Replacing the long-range repulsion in 6-aminofulvene by a short-range lower bound

The molecule is C₆H₇N, with the SMILES NC=C1C=CC=C1. Its seven heavy atoms, numbered in that order, have one π orbital each, and the seven bonds are 1–2–…–7 and 3–7. The Hamiltonian is H = −t Σ hᵢⱼ + Σ εᵢnᵢ + U Σ nᵢ↑nᵢ↓ + Σ Vᵢⱼ(nᵢ − zᵢ)(nⱼ − zⱼ), where hᵢⱼ = Σσ (c†ᵢσ cⱼσ + h.c.) hops along a bond. Here t = 2.4 eV and U = 11.13 eV. The site energy εᵢ is −10 eV on nitrogen 1, and 0 elsewhere. The core charge zᵢ is 2 on atom 1, and 1 elsewhere. The geometry is idealized as flat, with bonds of 1.4 Å, regular rings, radial bonds from the rings and 120° angles in the chains; 1–2–3–7 is trans. The last sum has each pair of atoms once. At r Å apart, Vᵢⱼ is the Mataga–Nishimoto form U/(1 + Ur/14.4) rounded to 0.01 eV, which at the shortest distances gives 5.35 eV at 1.40 Å, 4.05 eV at 2.265 Å and 3.87 eV at 2.425 Å.

E₀ is the lowest energy of this finite Pariser–Parr–Pople model with eight π electrons. How much of the repulsion can a short-range model keep, while staying below it as an operator?

Bounds are rounded outwards (lower ones down, upper ones up), and the uniform repulsion W is rounded down. Errors come from the printed numbers.

Up to one-body terms the repulsion is ½Σᵢⱼ Vᵢⱼnᵢnⱼ, with Vᵢᵢ = U. Its rows are:
atom 1: 11.13, 5.35, 3.87, 3.41, 2.58, 2.42, 2.86
atom 2: 5.35, 11.13, 5.35, 3.80, 2.93, 2.93, 3.80
atom 3: 3.87, 5.35, 11.13, 5.35, 4.05, 4.05, 5.35
atom 4: 3.41, 3.80, 5.35, 11.13, 5.35, 4.05, 4.05
atom 5: 2.58, 2.93, 4.05, 5.35, 11.13, 5.35, 4.05
atom 6: 2.42, 2.93, 4.05, 4.05, 5.35, 11.13, 5.35
atom 7: 2.86, 3.80, 5.35, 4.05, 4.05, 5.35, 11.13

Put xᵢ = nᵢ − ρᵢ, with ρ = (1.8, 0.95, 1.06, 1.07, 1.03, 1.03, 1.06) rounded from the density of H's numerical ground state and adjusted so that Σxᵢ = 0; all eigenvalues below are on such neutral vectors. If V − W is positive semidefinite on them, dropping ½x·(V − W)x can only lower the energy. This is Onsager's argument, and it leaves the repulsion W and a one-body potential. The simpler model's ground state, tried in the full H, also gives an upper bound. A uniform on-site W can be as large as V's least eigenvalue, 4.721 eV, whose charge pattern is (0.21, −0.41, 0.69, −0.41, 0.17, 0.08, −0.32). With W = 4.72 eV, the dropped term's mean in H's numerical ground state is spread over V's eigenvectors as follows.

eigenvalue v | ⟨x²⟩ along it | ½(v − 4.72)⟨x²⟩
4.721 | 0.5456 | 0.0003
4.973 | 0.5491 | 0.069
5.617 | 0.3977 | 0.178
7.293 | 0.2980 | 0.383
7.954 | 0.1908 | 0.309
11.565 | 0.1335 | 0.457

A small semidefinite program then chooses, for each of two ranges, a W that is positive semidefinite on neutral vectors and makes that mean nearly least, and V − W ⪰ 0 is checked exactly after rounding. The table has each entry where some W isn't 0.

atom or pair | V | W on-site | W up to one bond
1 | 11.13 | 5.34 | 8.52
2 | 11.13 | 5.11 | 6.78
3 | 11.13 | 4.03 | 5.72
4 | 11.13 | 4.93 | 6.43
5 | 11.13 | 5.05 | 6.79
6 | 11.13 | 4.58 | 6.85
7 | 11.13 | 5.53 | 6.41
1–2 | 5.35 | 0 | 2.07
2–3 | 5.35 | 0 | 0.57
3–4 | 5.35 | 0 | 0.69
3–7 | 5.35 | 0 | 0.66
4–5 | 5.35 | 0 | 1.10
5–6 | 5.35 | 0 | 1.10
6–7 | 5.35 | 0 | 1.13

Each interacting model's energy is certified by Cholesky factorization in every spin sector, in about 0.2 s. The best determinant found, which breaks spin symmetry with |n↑ − n↓| up to 0.43, gives −19.112 eV, which is 1.561 eV above the last row's upper bound. Errors are measured from that bound, as shares of this correlation energy.

W | largest eigenvalue of V − W | dropped term's mean in H's state | Σ⟨nᵢ↑nᵢ↓⟩ in the simpler model | E₀ ≥ | E₀ ≤ | lower bound's error
none (Hartree) | 11.57 | 6.388 | 2.29 | −29.488 | −17.518 | 565%
uniform on-site | 6.85 | 1.396 | 1.97 | −22.276 | −20.420 | 103%
on-site | 6.50 | 1.214 | 1.96 | −22.052 | −20.475 | 88%
up to one bond | 2.57 | 0.311 | 1.90 | −21.001 | −20.657 | 21%
all of V | 0.00 | 0.000 | 1.88 | −20.674 | −20.673 | –

Cutting V off in the fluctuations x, while keeping the one-body potential, isn't safe. Taking U alone or U and the bonds' Vᵢⱼ as W leaves least eigenvalues of −6.41 and −7.13 eV in V − W, and gives energies of about −16.652 and −20.618 eV, both above E₀.